Weighted cluster bounds for the Kondo–Hubbard model on the strained honeycomb lattice at n = 1

Spin-½ electrons move on an infinite two-dimensional lattice with sites A and B in each cell. Each site i also has a localized spin ½, labelled i′. Each cell's bonds, with the far end's cell offset in brackets, are of two types:
  α (zigzag chains): B–A(1,0), B–A(0,1), with t = 1
  β (between chains): A–B, with t = 0.7
Each site has three bonds.

  H = −Σ_bonds t T_ij + Σ_sites [(U/2) q_i² + J_K S_i·S_i′],

with T_ij = Σ_σ (c†_iσ c_jσ + h.c.), q_i = n_i − 1 and S_i the spin at i. Here U = 10 and J_K = 4. There is n = 1 electron per site, and e is the ground-state energy per site. How well do clusters of 2 to 6 sites, and stars, bound e from below?

Bounds are rounded outwards (lower ones down, upper ones up), and levels are rounded down unless marked “about”. Unless stated otherwise, gaps and percentages come from the printed numbers.

Single bonds. Sharing each site's terms equally among its bonds writes H as a sum of two-site operators h.
  α, 2 per cell: h = −T_12 + (4/3)(S_1·S_1′ + S_2·S_2′) + (5/3)(q_1² + q_2²). With N = 0 to 4 electrons the lowest levels are 10/3, 4/3 − (1/3)√19 ≥ −0.1197, −2.2215, 4/3 − (1/3)√19 ≥ −0.1197 and 10/3.
  β, 1 per cell: h = −0.7 T_12 + (4/3)(S_1·S_1′ + S_2·S_2′) + (5/3)(q_1² + q_2²). The levels are 10/3, 4/3 − (1/30)√1261 ≥ 0.1496, −2.1000, 4/3 − (1/30)√1261 ≥ 0.1496 and 10/3.
The minima add, so e ≥ [2 × (−2.2215) − 2.1]/2 = −3.2715.

Stars. Give each site its own terms and half of each of its bonds. Its neighbours then enter through a single orbital 2, with hopping ½√(Σt²).
  Σt² = 2 × 1² + 0.7², so h = −√0.6225 T_12 + 4 S_1·S_1′ + 5 q_1², with lowest levels 5, −3.0771, −3.0817, −3.0771 and 5 for N = 0 to 4.
So e ≥ 2 × (−3.0817)/2 = −3.0817.

Upper bounds come from trial states. Uncorrelated sites, filled at random so as to minimize just the on-site terms, have energy −3. A Fermi sea among frozen local spins (hardly any net spin) gives e ≤ −1.20463. Separate strips holding 5/6 of the bonds, in matrix-product states of bond dimension 120, give e ≤ −3.07159. A gap is the distance from a lower bound to −3.07159, relative to the energy −3 + 3.07159 = 0.07159 gained over the uncorrelated sites.

Anderson's clusters. Averaging a ground state over the lattice's symmetries keeps its energy and gives equivalent terms equal means. All sites are equivalent. So if a cluster operator h has the same total coefficient, for each type of term, as one cell of H, then 2e = ⟨h⟩, which is at least the lowest level λ of h over all sectors of particle number and Sᶻ. Particle–hole symmetry makes a chemical potential unnecessary. A cluster's means refer to the lowest state of h, or to a mixture if there are several. The table gives the lower bound on e when each total is shared equally, and when the shares are optimized. Sites are named by position, so B10 is site B of cell (1,0).
row | sites | shape | bonds | largest sector | equal weights | optimized | gap | seconds
(a) | A00 B00 A01 | path | 1α 1β | 56 | −3.24508 | −3.15181 | 112% | 0.1
(b) | A00 B00 A01 A10 | star | 2α 1β | 346 | −3.16727 | −3.08041 | 12% | 0.4
(c) | B00 A01 B01 A10 A11 | path | 3α 1β | 2252 | −3.15089 | −3.11861 | 66% | 6
(d) | A01 B01 A02 B10 A11 | tree | 3α 1β | 2252 | −3.15098 | −3.08039 | 12% | 10
(e) | B00 A01 B01 A10 B10 A11 | 6-ring | 4α 2β | 15184 | −3.12167 | −3.11835 | 65% | 51
(f) | B01 B10 A11 B11 A12 A21 | tree | 4α 1β | 15184 | −3.14848 | −3.07998 | 12% | 100
Optimized, (b) with 4 sites beats every equal-weight row. At equal size, optimized (f) beats (e) despite having fewer bonds.

Number the sites as listed, from 1. Row (a) has bonds α 23, β 12. Its optimized weights round to
  h = −2 T_23 − 0.7 T_12 + 7.77 S_2·S_2′ + 0.23 S_3·S_3′ + 10.02 q_2² − 0.02 q_3².
With 0, 1, 2, … electrons the lowest levels are about 10.00, −6.13, −6.303, −6.304, −6.303, −6.13, 10.00. The proved minimum gives e ≥ −6.30361/2 ≥ −3.15181.

Row (b) has bonds α 23 24, β 12. In its certificate, h is the sum over rows of the coefficient times the average of the operators.
operators | equal share | mean at equal shares (uncertified) | optimized coefficient, rounded
S_i·S_i′, total 8:
  S_1·S_1′ | 1/4 | −0.74 | 0.04
  S_2·S_2′ | 1/4 | −0.71 | 7.786
  S_3·S_3′, S_4·S_4′ | 1/2 | −0.73 | 0.174
q_i², total 10:
  q_1² | 1/4 | 0.01 | −0.023
  q_2² | 1/4 | 0.04 | 10.153
  q_3², q_4² | 1/2 | 0.02 | −0.13
The terms that leave no choice add −2(T_23 + T_24)/2 − 0.7 T_12.
The levels are about 10.00, −6.146, −6.156, −6.161, −6.161, −6.161, −6.156, −6.146, 10.00. The proved minimum gives e ≥ −6.16121/2 ≥ −3.08061. A separate certificate, not shown, has less rounded coefficients, and its own minimum over all particle numbers gives −3.08041. Equal weights let ⟨q_2²⟩ exceed ⟨q_1²⟩ by 0.03, and the optimum brings both to about 0.01.

Reweighting (b) gains 0.08686, or 91% of its gap at equal weights. By the unrounded bounds of separate runs, reweighting only q_i² gives 93% of that gain and only S_i·S_i′ gives 58%.

The gap 0.00882 of (b) splits among the terms of H by the difference of their uncertified means:
term | coefficient per site | mean in the bound | in the best trial state | part of the gap
T_ij on α bonds | −1 | 0.13403 | 0.13037 | 0.0037
T_ij on β bonds | −0.35 | 0.09262 | 0.04485 | 0.0167
S_i·S_i′ | 4 | −0.74137 | −0.74274 | −0.0055
q_i² | 5 | 0.01030 | 0.00909 | −0.0061

Result: −3.07998 ≤ e ≤ −3.07159, a gap of 12%. The lower bound comes from row (f), by a separate certificate that is not shown.